Electron capture from Li²⁺ (n = 3) into S¹⁵⁺ (n = 12)

An electron in ℝ³ has H = −½Δ − 16/r_A − 3/r_B in atomic units, with A and B fixed R apart. In ξ = (r_A+r_B)/R and η = (r_B−r_A)/R, the level 14rσ of SLi¹⁸⁺ has axial angular momentum m = 0, no node in ξ and 13 nodes in η, and 15tσ has one more in η (the names are those of the united atom). How close do their energies E come for 25 ≤ R ≤ 40?

Bounds are rounded outwards (lower ones down, upper ones up). Percentages and the tables' bounds on the gap come from the printed numbers.

A's n = 12 parabolic state with n₁ = 0, n₂ = 11 has E ≈ −8/9 − 3/R − 297/(8R²) − 491.9/R³, and B's n = 3 state with n₂ = 2 has E ≈ −1/2 − 16/R − 48/R² − 128/R³. To order 1/R these uncertified curves meet at 13/(7/18) = 33.4, and with all their terms at 33.4. Their combinations have 11 + 2 = 13 or 14 nodes in η.

With E = −2p²/R², 2r_Ar_B(H−E) is the sum of X = −∂(ξ²−1)∂ + p²(ξ²−1) − 19Rξ on ξ > 1 and Y = −∂(1−η²)∂ + p²(1−η²) − 13Rη on |η| < 1. Both levels use X's lowest eigenvalue α, with Y's 14th or 15th β. Those never coincide, so 14rσ and 15tσ can't cross. As α + β grows with p and vanishes at a level, the level is above a trial energy exactly when α + β > 0 there. On Laguerre and Legendre series, X and Y are diagonal plus a sum of squares. Dropping the squares beyond a cut gives exact floors under α and β, and zeroing the coefficients beyond it gives ceilings.
At R = 32.66 and p = 23.59, 14rσ has α ≤ −587.6 and β ≤ 587.5, so α + β ≤ −0.1, and 15tσ has α ≥ −587.7 and β ≥ 587.9, so α + β ≥ 0.2. In Y, 556.5(1−η²) − 424.6η crests at η = −0.38 with the value 637.5, 50.0 above 14rσ's β ≈ 587.5, so the electron has to tunnel from B to A.

At 32.66, cuts at N Laguerre and L Legendre terms give:
N | L | 14rσ | 15tσ | apart by at least | time
3 | 29 | [−1.64, −1.04] | [−1.41, −0.99] | overlap | 30 ms
3 | 32 | [−1.068, −1.043] | [−1.045, −1.030] | overlap | 30 ms
3 | 35 | [−1.0471, −1.0434] | [−1.0440, −1.0416] | overlap | 30 ms
3 | 38 | [−1.04474, −1.04383] | [−1.04309, −1.04221] | 0.00074 | 30 ms
4 | 38 | [−1.04391, −1.04384] | [−1.04228, −1.04222] | 0.00156 | 30 ms
4 | 41 | [−1.04387, −1.04385] | [−1.04224, −1.04223] | 0.00161 | 30 ms

From 25 to 40 the two trade places. The last column has each one's probability (uncertified) of being on B's side of the crest in Y's potential.
R | 14rσ | 15tσ | gap ≤ | on B
25 | [−1.239, −1.238] | [−1.142, −1.141] | 0.098 | 0.85, 0.19
32.3 | [−1.0501, −1.0500] | [−1.0460, −1.0459] | 0.0042 | 0.93, 0.07
32.5 | [−1.0465, −1.0464] | [−1.0441, −1.0440] | 0.0025 | 0.82, 0.18
32.66 | [−1.043858, −1.043857] | [−1.042231, −1.042230] | 0.00163 | 0.47, 0.53
32.8 | [−1.0423, −1.0422] | [−1.0401, −1.0400] | 0.0023 | 0.14, 0.86
33 | [−1.0404, −1.0403] | [−1.0366, −1.0365] | 0.0039 | 0.03, 0.97
40 | [−1.000, −0.999] | [−0.934, −0.933] | 0.067 | <0.01, >0.99

A table says nothing between its rows, but the product RE falls as R grows, by the virial theorem. So on a stretch [x, y] the gap is at least (y × 15tσ's floor at y − x × 14rσ's ceiling at x)/y. For instance,
on [37.6, 40], (37.6×1.01 − 40×0.934)/40 ≥ 0.0154;
on [36, 37.6], (36×1.019 − 37.6×0.965)/37.6 ≥ 0.0106;
on [34.9, 36], (34.9×1.026 − 36×0.987)/36 ≥ 0.00765;
on [32.686, 32.714], (32.686×1.0435 − 32.714×1.04146)/32.714 ≥ 0.00114;
on [32.66, 32.686], (32.66×1.04385 − 32.686×1.04187)/32.686 ≥ 0.00114;
on [32.633, 32.66], (32.633×1.04424 − 32.66×1.04224)/32.66 ≥ 0.00113;
on [32.603, 32.633], (32.603×1.04469 − 32.633×1.04259)/32.633 ≥ 0.00113;
on [25.9, 28.5], (25.9×1.21 − 28.5×1.09)/28.5 ≥ 0.00961;
on [25, 25.9], (25×1.238 − 25.9×1.129)/25.9 ≥ 0.0659.
29 stretches prove a gap of at least 0.00100, 50 stretches (2.1 s) prove 0.00150, and 95 stretches (4.5 s) prove 0.00160. So the least gap is in [0.00160, 0.00163], which fixes it to 1.9%; its top end is 0.33% of Li²⁺'s n = 3 binding energy.

The slopes of the two series differ by 13/R² + 21.8/R³ − 1092/R⁴ = 0.0118 at R = 32.7. With that, Landau–Zener theory (no bound) gives even odds of capture in one passage at the radial speed π(0.00163)²/(2 ln 2 × 0.0118) = 0.00051.